Casimir inequalities for a spin-(½, 1, ½) Heisenberg strip with three sites, four squares and eight hexagons per cell

Each cell n ∈ ℤ has spins aₙ, bₙ and cₙ of lengths ½, 1 and ½ (ħ = 1), and

H = Σₙ [2 (aₙ·bₙ + aₙ·aₙ₊₁) + aₙ·cₙ + bₙ·bₙ₊₁ + bₙ·cₙ₊₁ + cₙ·aₙ₊₂].

Bound the ground-state energy per cell, e, in exact rationals by adding angular momenta.

Bounds and percentage ranges are rounded outwards (lower ends down, upper ends up), but a fraction's decimal after ≈ is rounded to the nearest. The gap and percentages come from the printed bounds.

Averaged over n, let x = ⟨aₙ·bₙ⟩, y = ⟨aₙ·cₙ⟩, z = ⟨aₙ·aₙ₊₁⟩, u = ⟨bₙ·bₙ₊₁⟩, v = ⟨bₙ·cₙ₊₁⟩ and w = ⟨cₙ·aₙ₊₂⟩, so that e = 2x + y + 2z + u + v + w. A block here is two groups of spins, with one coupling inside each and one between them. The pairs in a group of total length A add up to [A(A + 1) − Σs(s + 1)]/2, and groups of lengths A ≥ B have a scalar product in [−B(A + 1), AB]. A block's lowest level is a linear inequality on the means, and a linear program combines these.

Single bonds give x ≥ −1, y ≥ −3/4, z ≥ −3/4, u ≥ −2, v ≥ −1 and w ≥ −3/4, so e ≥ −2 − 3/4 − 3/2 − 2 − 1 − 3/4 = −8.

Blocks of three spins:
- a₁·(b₁ + a₂) ≥ −½×(3/2 + 1), so x + z ≥ −5/4 (the last optimum had −7/4).
- c₂·(b₁ + a₂) ≥ −½×(3/2 + 1), so y + v ≥ −5/4 (was −7/4).
- c₁·(a₁ + a₃) ≥ −½×(1 + 1), so y + w ≥ −1 (was −3/2).
- b₂·(b₁ + b₃) ≥ −1×(2 + 1), so u ≥ −3/2 (was −2).
- c₂·(b₁ + a₄) ≥ −½×(3/2 + 1), so v + w ≥ −5/4 (was −7/4).
Then e = 2(x + z) + (1/2)(y + v) + (1/2)(y + w) + u + (1/2)(v + w) ≥ −5/2 − 5/8 − 1/2 − 3/2 − 5/8 = −23/4 = −5.75. An optimal point is x = −3/4, y = −1/2, z = −1/2, u = −3/2, v = −3/4, w = −1/2.

Blocks of four spins:
- a₃·(c₁ + b₃ + c₃) ≥ −½×(2 + 1), so x + y + w ≥ −3/2 (was −7/4).
- a₂·(a₁ + b₂ + a₃) ≥ −½×(2 + 1), so x + 2z ≥ −3/2 (was −7/4).
- b₁·(a₁ + b₂ + c₂) ≥ −1×(2 + 1), so x + u + v ≥ −3.
- c₂·(b₁ + a₂ + a₄) ≥ −½×(2 + 1), so y + v + w ≥ −3/2 (was −7/4).
- b₂·(b₁ + b₃ + c₃) ≥ −1×(5/2 + 1), so 2u + v ≥ −7/2 (was −15/4).
Then e = (2/3)(x + y + w) + (x + 2z) + (1/3)(x + u + v) + (1/3)(y + v + w) + (1/3)(2u + v) ≥ −1 − 3/2 − 1 − 1/2 − 7/6 = −31/6 ≈ −5.1667. An optimal point is x = −5/6, y = −1/3, z = −1/3, u = −4/3, v = −5/6, w = −1/3.

Blocks of five spins:
- b₂·(b₁ + a₂ + b₃ + c₃) ≥ −1×(3 + 1), so x + 2u + v ≥ −4 (was −13/3).
Then e = (1/2)(x + y + w) + (x + 2z) + (1/2)(x + 2u + v) + (1/2)(y + v + w) ≥ −3/4 − 3/2 − 2 − 3/4 = −5. An optimal point is x = −1, y = −1/4, z = −1/4, u = −1, v = −1, w = −1/4. Such blocks of six gain nothing in x, y, z, u, v and w alone.

All two-group blocks of up to six among nine consecutive spins (ordered a₁, b₁, c₁, a₂, …), with 24 unknowns, stay at −5.

From above, take products of blocks in which two groups at full length are coupled to their least total spin. The projection theorem gives the moments, and a bond between blocks has their product. Periods of 1, 2 and 3 cells were searched.
- Single spins, repeated every two cells: point a₁, b₂, c₂ up and b₁, c₁, a₂ down. Then x = −1/2, y = −1/4, z = −1/4, u = −1, v = −1/2 and w = −1/4, so e ≤ −7/2 = −3.5.
- Pairs: nothing lower was found.
- Up to four spins, repeated every two cells: couple b₂ + c₂ + a₃ (spin 2) with a₂ to total spin 3/2, pointing up, so that, for example, ⟨a₂·b₂⟩ = −3/4, ⟨a₂·c₂⟩ = −3/8, ⟨bᶻ₂⟩ = 9/10, ⟨cᶻ₂⟩ = 9/20 and ⟨aᶻ₂⟩ = −3/10; point b₁, c₁ down. Then x = (−9/20 − 3/4)/2 = −3/5, y = (−9/40 − 3/8)/2 = −3/10, z = (−27/200 − 3/8)/2 = −51/200, u = −9/10, v = −9/20 and w = (−9/40 − 27/200)/2 = −9/50, so e ≤ −177/50 = −3.54.

Numerically, locally translation-invariant density matrices on 9 spins certify e ≥ −4.604 (0.7 s for the best cluster tried), and a matrix-product state of bond dimension 32 certifies e ≤ −4.423 (2 s). The gap between the rational bounds −5 and −177/50 is 1.46, about 33% of |e| ≈ 4.423. By the numerical bounds, the rational lower bound's own error is 27 to 40% of that gap.

The matrix-product state has x = −0.720, y = −0.298, z = −0.297, u = −1.145, v = −0.695 and w = −0.252 (uncertified). Its excess over −5, which includes its own error, is the sum of each inequality's slack times its multiplier:

inequality | slack | multiplier | product
x + y + w ≥ −3/2 | 0.230 | 1/2 | 0.115
x + 2z ≥ −3/2 | 0.186 | 1 | 0.186
x + 2u + v ≥ −4 | 0.295 | 1/2 | 0.148
y + v + w ≥ −3/2 | 0.255 | 1/2 | 0.128

These products, from the rounded means, add up to 0.577.

With coupling J on the y, u, v and w bonds, e = 2x + Jy + 2z + Ju + Jv + Jw. Other blocks then matter too:
- a₂·(a₁ + b₂ + c₂ + a₃) ≥ −½×(5/2 + 1), so x + y + 2z ≥ −7/4.
- a₃·(c₁ + a₂ + b₃ + c₃) ≥ −½×(5/2 + 1), so x + y + z + w ≥ −7/4.
- a₃·(c₁ + a₂ + b₃ + a₄) ≥ −½×(5/2 + 1), so x + 2z + w ≥ −7/4.
- a₃·(c₁ + a₂ + b₃ + c₃ + a₄) ≥ −½×(3 + 1), so x + y + 2z + w ≥ −2.

J | optimal x, y, z, u, v, w | e ≥
0 to 2 | −1, −1/4, −1/4, −1, −1, −1/4 | −5/2 − (5/2)J
2 to 8 | −1/2, −1/4, −1/4, −3/2, −1/2, −3/4 | −3/2 − 3J